The magnetization curve of a spin-½ Heisenberg strip with three sites, one square and one pendant spin per cell

Each cell n ∈ ℤ has spins aₙ, bₙ and cₙ of length ½ (ħ = 1), and

H = H₀ − h Sᶻ_total, with H₀ = Σₙ [aₙ·bₙ + 0.5 (aₙ·bₙ₊₁ + bₙ·aₙ₊₁) + bₙ·cₙ].

Bound M, the ground state's Sᶻ per cell, for h ≥ 0.

Bounds on energies, M and h are rounded outwards (lower ones down, upper ones up). Widths come from the printed bounds.

Let e(h) be the ground-state energy per cell. At h = 1.4, the translates of

K = 0.9 a₂·b₂ + 0.1 a₃·b₃ + 0.5 a₂·b₃ + 0.45 b₁·a₂ + 0.05 b₂·a₃ + 0.35 b₁·c₁ + 0.65 b₂·c₂ − 1.3 aᶻ₂ − 0.1 aᶻ₃ − 0.35 bᶻ₁ − 0.85 bᶻ₂ − 0.2 bᶻ₃ − 0.5 cᶻ₁ − 0.9 cᶻ₂

add up to H. The lowest sectors of K begin at −1.686 for total Sᶻ = −½ (35 states), −1.8732 for ½ (35), −1.868 for 3/2 (21) and −1.804 for 5/2 (7). So e(1.4) ≥ −1.874.

Below, L ≤ e comes in the same way from clusters of up to ten spins, with the best added operator that cancels between translates. These are separate certificates, which are not printed, and L(1.4) = −1.8481 improves on the bound from K. A matrix-product state with ⟨H₀⟩ ≤ ε and magnetization m (both rounded safely) gives e ≤ U = ε − hm, rounded up. Reversing all spins shows that M ≥ 0 for h > 0. A ground state at h is a trial state at h′, so (h′ − h)M ≤ U(h) − L(h′), and the best h′ on each side gives the last column. A cluster certificate proves M = 1.5 for h > 2.367.

h | ε | m | U | L | proved M
0 | −1.1448 | 0.5 | −1.1448 | −1.1481 | within ±0.51
0.2 | −1.1448 | 0.5 | −1.2448 | −1.2474 | 0.483 to 0.503
0.4 | −1.1448 | 0.5 | −1.3448 | −1.34721 | 0.491 to 0.503
0.6 | −1.1448 | 0.5 | −1.4448 | −1.4472 | 0.4945 to 0.5039
0.8 | −1.1448 | 0.5 | −1.5448 | −1.5471 | 0.4958 to 0.5055
1 | −1.1448 | 0.5 | −1.6448 | −1.6471 | 0.496 to 0.509
1.2 | −1.1448 | 0.5 | −1.7448 | −1.7471 | 0.497 to 0.517
1.4 | −1.1448 | 0.5 | −1.8448 | −1.8481 | 0.49 to 0.71
1.6 | −0.735 | 0.7721 | −1.9703 | −1.985 | 0.61 to 0.96
1.8 | −0.435 | 0.9492 | −2.1435 | −2.162 | 0.79 to 1.10
2 | −0.1702 | 1.0887 | −2.3476 | −2.362 | 0.92 to 1.25
2.2 | 0.1342 | 1.2334 | −2.5792 | −2.596 | 1.08 to 1.36
2.4 | 0.75 | 1.5 | −2.85 | −2.85 | 1.5

The trial energy −1.1448 − 0.5h exceeds L(0) by at most 0.0033 and L(1.4) by at most 0.0033, so 0.5 − 0.0033/h ≤ M ≤ 0.5 + 0.0033/(1.4 − h) in between. For 0.35 ≤ h ≤ 1.05, this keeps M within 0.490 to 0.510, where 1/2 is 1/3 of saturation. The trial state at h = 0 has, averaged over n, ⟨aᶻₙ⟩ = 0.386, ⟨bᶻₙ⟩ = −0.267, ⟨cᶻₙ⟩ = 0.381, ⟨aₙ·bₙ⟩ = −0.427, ⟨aₙ·bₙ₊₁⟩ = −0.226, ⟨bₙ·aₙ₊₁⟩ = −0.226 and ⟨bₙ·cₙ⟩ = −0.492.

At h = 0.8, the rows 0 and 1.4 give (−1.1481 + 1.5448)/0.8 ≤ M ≤ (−1.5448 + 1.8481)/0.6. That interval depends on the cluster (a run of sites in the order a₁, b₁, c₁, a₂, …) as follows.

best of up to three clusters of each length, by the sum of both L | L(0) | L(1.4) | M(0.8) | width, as a part of saturation | time
a₁…b₂ | −1.334 | −1.928 | 0.26 to 0.64 | 25% | 0.1 s
a₁…c₂ | −1.226 | −1.926 | 0.39 to 0.64 | 17% | 0.1 s
a₁…a₃ | −1.161 | −1.908 | 0.47 to 0.61 | 9.3% | 0.3 s
a₁…b₃ | −1.157 | −1.8538 | 0.484 to 0.515 | 2.1% | 0.6 s
c₁…b₄ | −1.1532 | −1.8532 | 0.489 to 0.514 | 1.7% | 2 s
first table (up to 10 spins) | −1.1481 | −1.8481 | 0.4958 to 0.5055 | 0.65% | 11 s

The rounded table can't prove an exactly flat plateau, but it limits how wide one can be. A state of magnetization M has ⟨H₀⟩ ≥ L + hM for every row of the first table. To be a ground state it must lie at or below every trial energy, which is possible only between the fields listed here for chosen values of M.

M | ⟨H₀⟩ ≥ | lowest h | highest h
0 | −1.1481 | 0 | (−1.1448 + 1.1481)/0.5 ≤ 0.01
1/2 | −1.1471 | 0 | (−0.735 + 1.1471)/(0.7721 − 0.5) ≤ 1.52
1 | −0.362 | (−0.362 + 0.735)/(1 − 0.7721) ≥ 1.63 | (0.1342 + 0.362)/(1.2334 − 1) ≤ 2.13